Casimir bounds for Fe₆ as an offset stack of two triangles

All 6 sites are Fe³⁺ (s = 5/2). H = Σ J Sᵢ·Sⱼ over 9 bonds (model values, cm⁻¹):
J = 30 on 1–2, 2–3, 2–4, 3–5, 4–5, 5–6
J = 20 on 1–3, 3–4, 4–6
Bound E₀, the lowest of its 46,656 energies, by splitting H into solvable pieces.

Bounds are rounded outwards (lower ones down, upper ones up). Gaps, the slack and its shares come from the printed numbers.

If H is a sum of pieces, E₀ is at least the sum of their lowest eigenvalues. S(A) sums the spins on the sites A, so S(A)² = Σ s(s+1) + 2Σ Sᵢ·Sⱼ. Two such spins of sizes a and b, coupled to c (written a ⊗ b → c), have S(A)·S(B) = [c(c+1) − a(a+1) − b(b+1)]/2. Images are under (1 6)(2 5)(3 4).

Minimizing each bond, E₀ ≥ −6×30×(5/2)×(5/2 + 1) − 3×20×(5/2)×(5/2 + 1) = −2100. That would need S₃·S(1,2,4,5) = −4×8.75 = −35, below its minimum −27.5.

A star is a site with some of its neighbours. A linear program shares the couplings among stars:
  10 S₃·S(1,2,4,5) ≥ −10×(5/2)×(10 + 1) = −275; likewise S₄·S(2,3,5,6)
  20 S₂·S(1,3,4) ≥ −20×(5/2)×(15/2 + 1) = −425; likewise S₅·S(3,4,6)
  10 S₁·S(2,3) ≥ −10×(5/2)×(5 + 1) = −150; likewise S₆·S(4,5)
Pairs in several pieces get their full J: 20 + 10 = 30 on 1–2, 2–3, 2–4; 2×10 = 20 on 1–3, 3–4 (and pairs equivalent by symmetry). So E₀ ≥ −2×275 − 2×425 − 2×150 = −1700. No weights do better: ⟨Sᵢ·Sⱼ⟩ = −8.75 on 1–2, 3–4, 5–6; −6.25 on 1–3, 2–3, 2–4, 3–5, 4–5, 4–6 obeys all such inequalities at this energy. But it makes S(1,2,3)² = 26.25 + 2×(−8.75 − 2×6.25) = −16.25, below its minimum 0.75.

Adding triangles:
  10 S(1,2,3)² ≥ 10×(1/2)×(3/2) = 7.5; likewise S(4,5,6)²
  10 S₂·S(1,4) ≥ −10×(5/2)×(5 + 1) = −150; likewise S₅·S(3,6)
  5 S(2,3,4)² ≥ 5×(1/2)×(3/2) = 3.75; likewise S(3,4,5)²
  10 S₂·S₄ ≥ −10×(5/2)×(5/2 + 1) = −87.5; likewise S₃·S₅
Pairs in several pieces get their full J: 20 + 10 = 30 on 1–2, 2–3; 3×10 = 30 on 2–4; 2×10 = 20 on 3–4 (and pairs equivalent by symmetry). Subtract the squares' s(s+1) terms, 90×8.75 = 787.5. So E₀ ≥ 2×7.5 − 2×150 + 2×3.75 − 2×87.5 − 787.5 = −1240. Bicliques such as S(1,4)·S(2,3) gain nothing.

S(A)², S(B)² and S(A)·S(B) commute, so mixed pieces are solvable too, bonded or not:
  3 S(1,3)·S(2,5) + 3 S(1,3)² + 0.6 S(2,5)² is least at 3 ⊗ 5 → 2: 3×(−18) + 3×12 + 0.6×30 = 0 [2 images]
  26 S₂·S(1,3,4) + 6 S(1,3,4)² is least at 5/2 ⊗ 9/2 → 2: 26×(−13.75) + 6×24.75 = −209 [2 images]
  −0.8 S₃·S(2,4,6) + 0.5 S(2,4,6)² is least at 5/2 ⊗ 3/2 → 4: −0.8×3.75 + 0.5×3.75 = −1.125 [2 images]
  −2.8 S₁·S(4,5) + 0.9 S(4,5)² is least at 5/2 ⊗ 3 → 11/2: −2.8×7.5 + 0.9×12 = −10.2 [2 images]
  −1.2 S₂·S(5,6) + 0.5 S(5,6)² is least at 5/2 ⊗ 3 → 11/2: −1.2×7.5 + 0.5×12 = −3 [2 images]
  −1.2 S₃·S(4,6) + 0.5 S(4,6)² is least at 5/2 ⊗ 3 → 11/2: −1.2×7.5 + 0.5×12 = −3 [2 images]
  −7.2 S₁·S₄ ≥ −7.2×(5/2)×(5/2) = −45; likewise S₃·S₆
Pairs in several pieces get their full J: 26 + 3 + 1 = 30 on 1–2, 2–4; 12 + 6 + 2×1 = 20 on 1–3; 12 − 0.8 − 1.2 − 2.8 − 7.2 = 0 on 1–4; 3 + 1 − 1.2 − 2.8 = 0 on 1–5; 26 + 3 + 1.8 − 0.8 = 30 on 2–3; 2×1.2 − 2×1.2 = 0 on 2–5; 2×12 − 2×0.8 − 2×1.2 = 20 on 3–4 (and pairs equivalent by symmetry). Subtract the squares' s(s+1) terms, 61×8.75 = 533.75. So E₀ ≥ −2×209 − 2×1.125 − 2×10.2 − 2×3 − 2×3 − 2×45 − 533.75 = −1076.4.

Any state's mean energy bounds E₀ from above. A collinear state with 2, 5 down frustrates 1–3, 3–4, 4–6 and gives −6×187.5 + 3×125 = −750. In a coupled state Sᵢ acts as gᵢS(A) (projection theorem), with g = 1 at first. Joining A to B adds the energy K times the product S(A)·S(B), where K = Σ J gᵢgⱼ over the bonds between them:
  Align S(1,4) to 5: g = 1/2.
  Align S(3,6) to 5: g = 1/2.
  S(3,6) with S₅, 5 ⊗ 5/2 → 5/2: product (8.75 − 30 − 8.75)/2 = −15, K = 2×30×(1/2) = 30, energy −450; g scales by (30 − 15)/8.75 = 12/7 and −5/7.
  S(1,4) with S(3,5,6), 5 ⊗ 5/2 → 7/2: product (15.75 − 30 − 8.75)/2 = −11.5, K = 3×20×(1/2)×(6/7) + 30×(−5/7)×(1/2) = 15, energy −172.5; g scales by (30 − 11.5)/15.75 = 74/63 and −11/63.
  S(1,3,4,5,6) with S₂, 7/2 ⊗ 5/2 → 1: product (2 − 15.75 − 8.75)/2 = −11.25, K = 2×30×(37/63) + 30×(−22/147) = 4520/147, energy −16950/49.
So E₀ ≤ −450 − 172.5 − 16950/49 = −94905/98, with S = 1.

method | certified E₀ | relative gap to −1030.8
9 bonds | ≥ −2100.0 | 104%
+ 32 stars | ≥ −1700.0 | 65%
+ 4 triangles | ≥ −1240.0 | 20%
+ 3 bicliques | ≥ −1240.0 | 20%
14 pieces as above | ≥ −1076.4 | 4.4%
best mixed pieces found (<0.1 s) | ≥ −1075.7 | 4.4%
SDP, ⟨O†O⟩ ≥ 0 for O linear in the spins (9 moments, <0.1 s) | ≥ −1195.2 | 16%
SDP, O quadratic (75 moments, <0.1 s) | ≥ −1043.2 | 1.2%
collinear | ≤ −750.0 | 27%
coupled | ≤ −968.4 | 6.1%
diagonalization (blocks ≤ 609, 0.5 s) | −1030.9 to −1030.8 | 0

Uncertified ⟨Sᵢ·Sⱼ⟩, averaged over images, in the ground state (coupled state in brackets): −5.60 (−7.05) on 1–2, −4.82 (−4.93) on 1–3, −0.66 (2.90) on 2–3, −7.10 (−7.05) on 2–4, −1.82 (−4.93) on 3–4. The last split's slack, −1030.8 + 1076.4 = 45.6, divides among its pieces by how far their means in that state (from unrounded correlations) exceed their minima:
piece | mean | minimum | share with images
26 S₂·S(1,3,4) + 6 S(1,3,4)² | −201.8 | −209 | 32%
−7.2 S₁·S₄ | −40.7 | −45 | 19%
3 S(1,3)·S(2,5) + 3 S(1,3)² + 0.6 S(2,5)² | 3.4 | 0 | 15%
−2.8 S₁·S(4,5) + 0.9 S(4,5)² | −7.3 | −10.2 | 13%
−1.2 S₃·S(4,6) + 0.5 S(4,6)² | −0.7 | −3 | 10%
−0.8 S₃·S(2,4,6) + 0.5 S(2,4,6)² | 0.8 | −1.125 | 8%
−1.2 S₂·S(5,6) + 0.5 S(5,6)² | −2.39 | −3 | 3%

Diagonalization finds S = 0 for the ground state, not the coupled state's 1. It puts other total spins, led by 1, above −1029.2, so at least 1.6 cm⁻¹ higher.